Sharing out the kinetic energy in Li₂H₆¹¹⁺ as an octagon

Nuclei 1–8, of charges 1, 1, 1, 3, 1, 1, 1, 3, are fixed in order around a regular octagon of side 0.5 about the origin of the xy plane, with 1 on the x axis. An electron in ℝ³, at distances r₁, …, r₈ from them, has H = −½Δ − 1/r₁ − 1/r₂ − 1/r₃ − 3/r₄ − 1/r₅ − 1/r₆ − 1/r₇ − 3/r₈ in atomic units. How well do fragments of fewer than 8 nuclei bound its ground energy E from below?

Bounds are rounded outwards (lower ones down, upper ones up). Gaps, and the percentages of them closed, come from the printed bounds.

The point group D₂h makes the sites within {1,3,5,7}, {2,6} and {4,8} equivalent. The distances are
site | to 1 | to 2 | to 3 | to 4 | to 5 | to 6 | to 7 | to 8
1 | 0 | 0.5 | 0.924 | 1.21 | 1.31 | 1.21 | 0.924 | 0.5
2 | 0.5 | 0 | 0.5 | 0.924 | 1.21 | 1.31 | 1.21 | 0.924
4 | 1.21 | 0.924 | 0.5 | 0 | 0.5 | 0.924 | 1.21 | 1.31

If H is an average of Hamiltonians with charges on fewer sites, E is at least the average of their ground energies, since H's ground state is a trial state for each of these fragments. If each fragment's weight is shared among its images under D₂h, it's enough to match the total charges 4 on {1,3,5,7}, 2 on {2,6} and 6 on {4,8}. Single atoms do best with charge 12 each and the weights 1/3, 1/6 and 1/2, which gives E ≥ −72. For more sites, a search with linear programs picks weights, and charges in steps of 0.5. Beyond pairs it skips some sets of sites, favouring the most spread out. Pairs are certified in spheroidal coordinates, larger fragments by Birman–Schwinger.

With nearest-neighbour pairs:
−½Δ − 4/r₁ − 8/r₂ (sites 0.5 apart) ≥ −40.20, weight 1/4
−½Δ − 4/r₁ − 8/r₈ (sites 0.5 apart) ≥ −40.20, weight 3/4
The charges add up: (1/4)(4) + (3/4)(4) = 4 on {1,3,5,7}; (1/4)(8) = 2 on {2,6}; (3/4)(8) = 6 on {4,8}. So E ≥ −(1/4)(40.20) − (3/4)(40.20) ≥ −40.20.

With all pairs:
−½Δ − 6/r₁ − 6/r₅ (sites 1.31 apart) ≥ −22.70, weight 1/3
−½Δ − 6/r₂ − 6/r₆ (sites 1.31 apart) ≥ −22.70, weight 1/6
−½Δ − 6/r₄ − 6/r₈ (sites 1.31 apart) ≥ −22.70, weight 1/2
The charges add up: (1/3)(12) = 4 on {1,3,5,7}; (1/6)(12) = 2 on {2,6}; (1/2)(12) = 6 on {4,8}. So E ≥ −(1/3)(22.70) − (1/6)(22.70) − (1/2)(22.70) ≥ −22.70.

With triples:
−½Δ − 4.5/r₁ − 4/r₄ − 4/r₆ (sites 1.21, 1.21, 0.924 apart) ≥ −17.52, weight 22/205
−½Δ − 3.5/r₁ − 4/r₄ − 3.5/r₇ (sites 1.21, 0.924, 1.21 apart) ≥ −14.67, weight 7/205
−½Δ − 4/r₁ − 4.5/r₄ − 4/r₇ ≥ −17.52, weight 84/205
−½Δ − 3.5/r₂ − 4/r₄ − 4/r₈ (sites 0.924, 0.924, 1.31 apart) ≥ −16.24, weight 92/205
The charges add up: (22/205)(4.5) + (7/205)(7) + (84/205)(8) = 4 on {1,3,5,7}; (22/205)(4) + (92/205)(3.5) = 2 on {2,6}; (22/205)(4) + (7/205)(4) + (84/205)(4.5) + (92/205)(8) = 6 on {4,8}. So E ≥ −(22/205)(17.52) − (7/205)(14.67) − (84/205)(17.52) − (92/205)(16.24) ≥ −16.85.

With quadruples:
−½Δ − 3/r₁ − 2/r₃ − 3/r₄ − 3.5/r₇ (sites 0.924, 1.21, 0.924, 0.5, 1.31, 1.21 apart) ≥ −14.98, weight 2/9
−½Δ − 2/r₁ − 3/r₄ − 2/r₅ − 3/r₈ (sites 1.21, 1.31, 0.5, 0.5, 1.31, 1.21 apart) ≥ −13.17, weight 1/9
−½Δ − 2.5/r₁ − 4/r₄ − 3/r₆ − 3/r₈ (sites 1.21, 1.21, 0.5, 0.924, 1.31, 0.924 apart) ≥ −16.82, weight 2/3
The charges add up: (2/9)(8.5) + (1/9)(4) + (2/3)(2.5) = 4 on {1,3,5,7}; (2/3)(3) = 2 on {2,6}; (2/9)(3) + (1/9)(6) + (2/3)(7) = 6 on {4,8}. So E ≥ −(2/9)(14.98) − (1/9)(13.17) − (2/3)(16.82) ≥ −16.01.

All 8 nuclei together, with 14 Sturmian shells each, give −15.426 ≤ E ≤ −15.399 in 1.7 s. Gaps are measured from −15.399.
fragments | site sets tried | lower | gap/(−E) | previous gap closed | added time
atoms | 3 | −72 | 368% | – | –
nearest-neighbour pairs | 2 | −40.20 | 161% | 56% | 0.6 s
all pairs | 9 | −22.70 | 47% | 71% | 0.5 s
triples | 8 | −16.85 | 9.4% | 80% | 13 s
quadruples | 8 | −16.01 | 4.0% | 58% | 19 s

By weight, the chosen pairs are 1.31 apart, against 0.940 over all 28 pairs. Searching again without one pair and its equivalents takes −22.70 to −23.80 for {4,8}, −23.00 for {1,5} and −22.85 for {2,6}. The pair bound lets each fragment choose its own state, with these uncertified moments:
state | ⟨−½Δ⟩ | ⟨1/r⟩ at 1,3,5,7 | ⟨1/r⟩ at 2,6 | ⟨1/r⟩ at 4,8
{1,5}, charges 6, 6 | 17.5 | 3.35 | – | –
{2,6}, charges 6, 6 | 17.5 | – | 3.35 | –
{4,8}, charges 6, 6 | 17.5 | – | – | 3.35
all 8 | 4.3 | 1.48 | 1.31 | 1.87
On average they pay 17.5 of kinetic energy for 40.2 of attraction, where the real state pays 4.3 for 19.7.